Temple–Kato bounds from the top down for a well between two plateaus

(a) A particle on the line has H = −d²/dx² + V with V = 8 tanh⁴x + (1/2) tanh x (ħ²/2m = 1). E₀ < E₁ < … are its levels. Starting from a crude lower bound on E₂, enclose E₁ and then E₀.
(b) As in (a), with V = 20 tanh⁴x + (1/2) tanh x.
(c) As in (a), with V = 36 tanh⁴x + (1/2) tanh x.

Bounds are rounded outwards (lower ones down, upper ones up), and energy variances are rounded up. Gaps and percentages come from the rounded numbers as printed.

(a) Put t = tanh x ∈ (−1, 1), so that t′ = 1 − t² and V = 8t⁴ + t/2, which tends to 15/2 on the left and 17/2 on the right.

Let E₂ mean the edge of the continuum if there is no third level. The Rosen–Morse potential V₀ = 12t² + t/2 has levels eₙ = 12 − (3 − n)² − (1/16)/(3 − n)² while 3 − n > 1/2, and a continuum from 23/2. Since
  V − V₀ + 9/2 = 8t⁴ − 12t² + 9/2 = 8(t² − 3/4)² ≥ 0
min–max gives E₂ ≥ 175/16 − 9/2 = 103/16 > 19/3.

Write η for a state's mean energy and σ² for its variance. For χ = tφ with φ = (sech x)^(3/2), (H − 5)χ = (8t⁵ − 35t³/4 + t²/2 + 3t/2)φ. Averaging over the normalized φ², (n + 3)⟨tⁿ⁺¹⟩ = n⟨tⁿ⁻¹⟩, so ⟨t²⟩ = 1/4, ⟨t³⟩ = 0, ⟨t⁴⟩ = 1/8, ⟨t⁵⟩ = 0, ⟨t⁶⟩ = 5/64, ⟨t⁷⟩ = 0, ⟨t⁸⟩ = 7/128 and ⟨t¹⁰⟩ = 21/512. Then
  ‖χ‖² = ⟨t²⟩ = 1/4
  (χ, (H − 5)χ) = ⟨8t⁶ − 35t⁴/4 + t³/2 + 3t²/2⟩ = 5/8 − 35/32 + 3/8 = −3/32
  ‖(H − 5)χ‖² = ⟨64t¹⁰ − 140t⁸ + 8t⁷ + 1609t⁶/16 − 35t⁵/4 − 26t⁴ + 3t³/2 + 9t²/4⟩ = 21/8 − 245/32 + 8045/1024 − 13/4 + 9/16 = 141/1024
so η₁ = 5 + (−3/32)/(1/4) = 37/8 and σ₁² = (141/1024)/(1/4) − (3/8)² = 105/256. As (H − E₁)(H − 19/3) ≥ 0, E₁ ≥ 37/8 − (105/256)/(19/3 − 37/8) = 5753/1312 > 4.384.

Now E₁ ≥ 13/3 serves in Temple's inequality for the lowest level. For ψ = φ = sech²x, (H − 2)ψ = (8t⁴ − 6t² + t/2)φ. Averaging over the normalized φ², (n + 4)⟨tⁿ⁺¹⟩ = n⟨tⁿ⁻¹⟩, so ⟨t⟩ = 0, ⟨t²⟩ = 1/5, ⟨t³⟩ = 0, ⟨t⁴⟩ = 3/35, ⟨t⁵⟩ = 0, ⟨t⁶⟩ = 1/21 and ⟨t⁸⟩ = 1/33. Then
  (ψ, (H − 2)ψ) = ⟨8t⁴ − 6t² + t/2⟩ = 24/35 − 6/5 = −18/35
  ‖(H − 2)ψ‖² = ⟨64t⁸ − 96t⁶ + 8t⁵ + 36t⁴ − 6t³ + t²/4⟩ = 64/33 − 32/7 + 108/35 + 1/20 = 2327/4620
so η = 2 − 18/35 = 52/35 and σ² = 2327/4620 − (18/35)² < 0.24. Thus E₀ ≥ 52/35 − 0.24/(13/3 − 52/35) = 14666/10465 > 1.401.

Since E₀ ≤ 52/35, also (H − 52/35)(H − E₁) ≥ 0, and χ gives Kato's E₁ ≤ 37/8 + (105/256)/(37/8 − 52/35) = 44589/9376 < 4.756.

So 1.401 ≤ E₀ ≤ 1.486, a gap of 5.5% of the zero-point energy (1.55). Numerically (uncertified) E₀ ≈ 1.4565. On the same scale the lower bound misses it by 3.6%, and the upper by 1.9%. The interval 4.384 ≤ E₁ ≤ 4.756, around the numerical 4.5911, is 12% of the numerical spacing.

(b) Put t = tanh x ∈ (−1, 1), so that t′ = 1 − t² and V = 20t⁴ + t/2, which tends to 39/2 on the left and 41/2 on the right.

The Rosen–Morse potential V₀ = 20t² + 4t/5 has levels eₙ = 20 − (4 − n)² − (4/25)/(4 − n)² while 4 − n > √10/5, and a continuum from 96/5. Since
  V − V₀ + 16/3 = 20t⁴ − 20t² − 3t/10 + 16/3 = 20(t² − 1/2)² + (1/3 − 3t/10) ≥ 0
min–max gives E₂ ≥ 399/25 − 16/3 = 797/75 > 21/2.

For χ = tφ with φ = sech³x, (H − 7)χ = (20t⁵ − 20t³ + t²/2 + 4t)φ. Averaging over the normalized φ², (n + 6)⟨tⁿ⁺¹⟩ = n⟨tⁿ⁻¹⟩, so ⟨t²⟩ = 1/7, ⟨t³⟩ = 0, ⟨t⁴⟩ = 1/21, ⟨t⁵⟩ = 0, ⟨t⁶⟩ = 5/231, ⟨t⁷⟩ = 0, ⟨t⁸⟩ = 5/429 and ⟨t¹⁰⟩ = 1/143. Then
  ‖χ‖² = ⟨t²⟩ = 1/7
  (χ, (H − 7)χ) = ⟨20t⁶ − 20t⁴ + t³/2 + 4t²⟩ = 100/231 − 20/21 + 4/7 = 4/77
  ‖(H − 7)χ‖² = ⟨400t¹⁰ − 800t⁸ + 20t⁷ + 560t⁶ − 20t⁵ − 639t⁴/4 + 4t³ + 16t²⟩ = 400/143 − 4000/429 + 400/33 − 213/28 + 16/7 = 1093/4004
so η₁ = 7 + (4/77)/(1/7) = 81/11 and σ₁² = (1093/4004)/(1/7) − (4/11)² < 1.78. As (H − E₁)(H − 21/2) ≥ 0, E₁ ≥ 81/11 − 1.78/(21/2 − 81/11) > 6.796.

Now E₁ ≥ 20/3 serves in Temple's inequality for the lowest level. For ψ = φ = sech³x, (H − 3)ψ = (20t⁴ − 12t² + t/2)φ. With ⟨t⟩ = 0 as well,
  (ψ, (H − 3)ψ) = ⟨20t⁴ − 12t² + t/2⟩ = 20/21 − 12/7 = −16/21
  ‖(H − 3)ψ‖² = ⟨400t⁸ − 480t⁶ + 20t⁵ + 144t⁴ − 12t³ + t²/4⟩ = 2000/429 − 800/77 + 48/7 + 1/28 = 13997/12012
so η = 3 − 16/21 = 47/21 and σ² = 13997/12012 − (16/21)² < 0.585. Thus E₀ ≥ 47/21 − 0.585/(20/3 − 47/21) > 2.105.

Since E₀ ≤ 47/21, also (H − 47/21)(H − E₁) ≥ 0, and χ gives Kato's E₁ ≤ 81/11 + 1.78/(81/11 − 47/21) < 7.711.

So 2.105 ≤ E₀ ≤ 2.239, a gap of 5.9% of the zero-point energy (2.27). Numerically (uncertified) E₀ ≈ 2.2057. On the same scale the lower bound misses it by 4.4%, and the upper by 1.5%. The interval 6.796 ≤ E₁ ≤ 7.711, around the numerical 7.2732, is 18% of the numerical spacing.

(c) Put t = tanh x ∈ (−1, 1), so that t′ = 1 − t² and V = 36t⁴ + t/2, which tends to 71/2 on the left and 73/2 on the right.

The Rosen–Morse potential V₀ = 30t² has levels eₙ = 30 − (5 − n)² while 5 − n > 0, and a continuum from 30. Since
  V − V₀ + 27/4 = 36t⁴ − 30t² + t/2 + 27/4 = 36(t² − 5/12)² + (1/2)(t + 1) ≥ 0
min–max gives E₂ ≥ 21 − 27/4 = 57/4.

For χ = tφ with φ = (sech x)^(7/2), (H − 10)χ = (36t⁵ − 99t³/4 + t²/2 + 5t/2)φ. Averaging over the normalized φ², (n + 7)⟨tⁿ⁺¹⟩ = n⟨tⁿ⁻¹⟩, so ⟨t²⟩ = 1/8, ⟨t³⟩ = 0, ⟨t⁴⟩ = 3/80, ⟨t⁵⟩ = 0, ⟨t⁶⟩ = 1/64, ⟨t⁷⟩ = 0, ⟨t⁸⟩ = 1/128 and ⟨t¹⁰⟩ = 9/2048. Then
  ‖χ‖² = ⟨t²⟩ = 1/8
  (χ, (H − 10)χ) = ⟨36t⁶ − 99t⁴/4 + t³/2 + 5t²/2⟩ = 9/16 − 297/320 + 5/16 = −17/320
  ‖(H − 10)χ‖² = ⟨1296t¹⁰ − 1782t⁸ + 36t⁷ + 12681t⁶/16 − 99t⁵/4 − 247t⁴/2 + 5t³/2 + 25t²/4⟩ = 729/128 − 891/64 + 12681/1024 − 741/160 + 25/32 = 1573/5120
so η₁ = 10 + (−17/320)/(1/8) = 383/40 and σ₁² = (1573/5120)/(1/8) − (17/40)² = 7287/3200. As (H − E₁)(H − 57/4) ≥ 0, E₁ ≥ 383/40 − (7287/3200)/(57/4 − 383/40) = 27191/2992 > 9.087.

Now E₁ ≥ 9 serves in Temple's inequality for the lowest level. For ψ = φ = (sech x)^(7/2), (H − 7/2)ψ = (36t⁴ − 63t²/4 + t/2)φ. With ⟨t⟩ = 0 as well,
  (ψ, (H − 7/2)ψ) = ⟨36t⁴ − 63t²/4 + t/2⟩ = 27/20 − 63/32 = −99/160
  ‖(H − 7/2)ψ‖² = ⟨1296t⁸ − 1134t⁶ + 36t⁵ + 3969t⁴/16 − 63t³/4 + t²/4⟩ = 81/8 − 567/32 + 11907/1280 + 1/32 = 2227/1280
so η = 7/2 − 99/160 = 461/160 and σ² = 2227/1280 − (99/160)² < 1.36. Thus E₀ ≥ 461/160 − 1.36/(9 − 461/160) > 2.658.

Since E₀ ≤ 461/160, also (H − 461/160)(H − E₁) ≥ 0, and χ gives Kato's E₁ ≤ 383/40 + (7287/3200)/(383/40 − 461/160) = 20227/2040 < 9.916.

So 2.658 ≤ E₀ ≤ 2.882, a gap of 7.8% of the zero-point energy (2.88). Numerically (uncertified) E₀ ≈ 2.8233. On the same scale the lower bound misses it by 5.7%, and the upper by 2.0%. The interval 9.087 ≤ E₁ ≤ 9.916, around the numerical 9.4873, is 12% of the numerical spacing.